Rydberg blockade on a 10-site fragment of the simple cubic lattice, at detuning Δ = 3

Among 10 atoms, the blockaded pairs are 1–2, 1–5, 2–6, 3–5, 3–9, 4–5, 4–7, 5–6, 5–8, 5–10, 7–8, 9–10. No such pair may be doubly excited. In units of half the Rabi frequency, H = −Σ σˣᵢ − Δk on the allowed configurations, where k counts excited atoms and Δ = 3. Bound the lowest energy E₀.

Bounds, including those on Hψ/ψ, ⟨k⟩ and the cliques' levels, are rounded outwards (lower ones down, upper ones up). Widths come from the printed bounds.

Keeping the blockade only inside the cliques {1,2}, {3}, {4}, {5,6}, {7,8}, {9,10} enlarges the space, which can only lower the energy. Each clique is then a superatom whose drive grows as √size, with lowest level −(3 + √(9 + 4×2))/2 > −3.562 and −(3 + √(9 + 4×1))/2 > −3.303, so E₀ ≥ −4×3.562 − 2×3.303 = −20.854.

Off-diagonal elements are ≤ 0, so E₀ ≥ min Hψ/ψ for any ψ > 0 (Barta). The N(k) configurations with k excitations leave at most F(k) atoms free to be excited. Take ψ = 2.08ᵏ. Then Hψ/ψ (last column) is lowest for an excited set that leaves the most free:
k | N | such a set | its free atoms | F | −k/2.08 − 3k − 2.08F ≥
0 | 1 | {} | {1…10} | 10 | −20.8
1 | 10 | {1} | {3,4,6…10} | 7 | −18.05
2 | 33 | {1,6} | {3,4,7,8,9,10} | 6 | −19.45
3 | 48 | {1,3,6} | {4,7,8,10} | 4 | −18.77
4 | 31 | {1,3,6,10} | {4,7,8} | 3 | −20.17
5 | 9 | {1,3,4,6,8} | {10} | 1 | −19.49
6 | 1 | {1,3,4,6,8,10} | {} | 0 | −20.89
So this ψ gives E₀ ≥ −20.89. From above, ψ = 4.5ᵏ weights the rows by N×20.25ᵏ, mostly k = 4 (5.0%), k = 5 (29.1%) and k = 6 (65.5%). The unrounded weights give ⟨k⟩ ≥ 5.5977, so E₀ ≤ −(3 + 2/4.5)⟨k⟩ ≤ −19.28.

Now let ψ be any function of k. Barta gives E₀ ≥ −20.13 if every ratio r(k) = ψ(k+1)/ψ(k) has F(k)r(k) ≤ 20.13 − 3k − k/r(k−1). Rounding each down:
  r(0) = 20.13/10 → 2.013
  r(1) = (20.13 − 3 − 1/2.013)/7 → 2.376
  r(2) = (20.13 − 6 − 2/2.376)/6 → 2.214
  r(3) = (20.13 − 9 − 3/2.214)/4 → 2.443
  r(4) = (20.13 − 12 − 4/2.443)/3 → 2.164
  r(5) = (20.13 − 15 − 5/2.164)/1 → 2.819
and finally 20.13 − 18 − 6/2.819 ≈ 0.0016 ≥ 0. This is a tridiagonal eigenproblem with squared off-diagonals (k+1)F(k) = 10, 14, 18, 16, 15, 6. Rayleigh's upper bound replaces F(k) by its mean (k+1)N(k+1)/N(k), giving 10, 2²×33/10 ≈ 13.2, 3²×48/33 ≈ 13.1, 4²×31/48 ≈ 10.3, 5²×9/31 ≈ 7.26, 6²×1/9 ≈ 4.00.

Or each excited atom brings its own factor:
atoms | neighbours | factor | true occupation ≈
1, 3, 4, 6, 8, 10 | 1: {2,5} | 3 | 0.91
2, 7, 9 | 2: {1,6} | 0.5 | 0.001
5 | 5: {1,3,4,6,8,10} | 0.5 | <0.0001
Of the 133 configurations, none is worse than the first of these three:
  none excited, all free: −6×3 − 4×0.5 ≥ −20.000
  {2,5,7,9} excited, none free: −12 − 4/0.5 ≥ −20.000
  {1,3,4,6,8,10} excited, none free: −18 − 6/3 ≥ −20.000
So E₀ ≥ −20.000, against −20.89 with one factor.

Barta's and Rayleigh's bounds, each optimized separately, with parameters counted after symmetry and widths relative to the 1.822788 that driving provably gains below −18:
  ψ(k), from the two tridiagonal eigenvalues (6 parameters): [−20.1290, −19.2863], 46%
  a factor per excited atom (3 parameters): [−20.0000, −19.8225], 9.7%
  × a function of k (8 parameters): [−19.8535, −19.8226], 1.7%
  × a factor per free atom (11 parameters): [−19.82303, −19.82278], 0.014%
  × second-neighbour pair factors (12 parameters): [−19.822879, −19.822788], 0.0050%
  eigenvector (all 133 configurations): [−19.822789, −19.822788]

Eigenvectors also give E₀ ≥ −18.4596 at Δ = 2.75 and −21.2028 at 3.25. By concavity in Δ, the ground state's ⟨k⟩ lies between 4(19.822788 − 18.4596) = 5.452752 and 4(21.2028 − 19.822788) = 5.520048. So a measurement finds the one maximum independent set with probability ≥ ⟨k⟩ − 5 ≥ 0.452752 (numerically 0.59).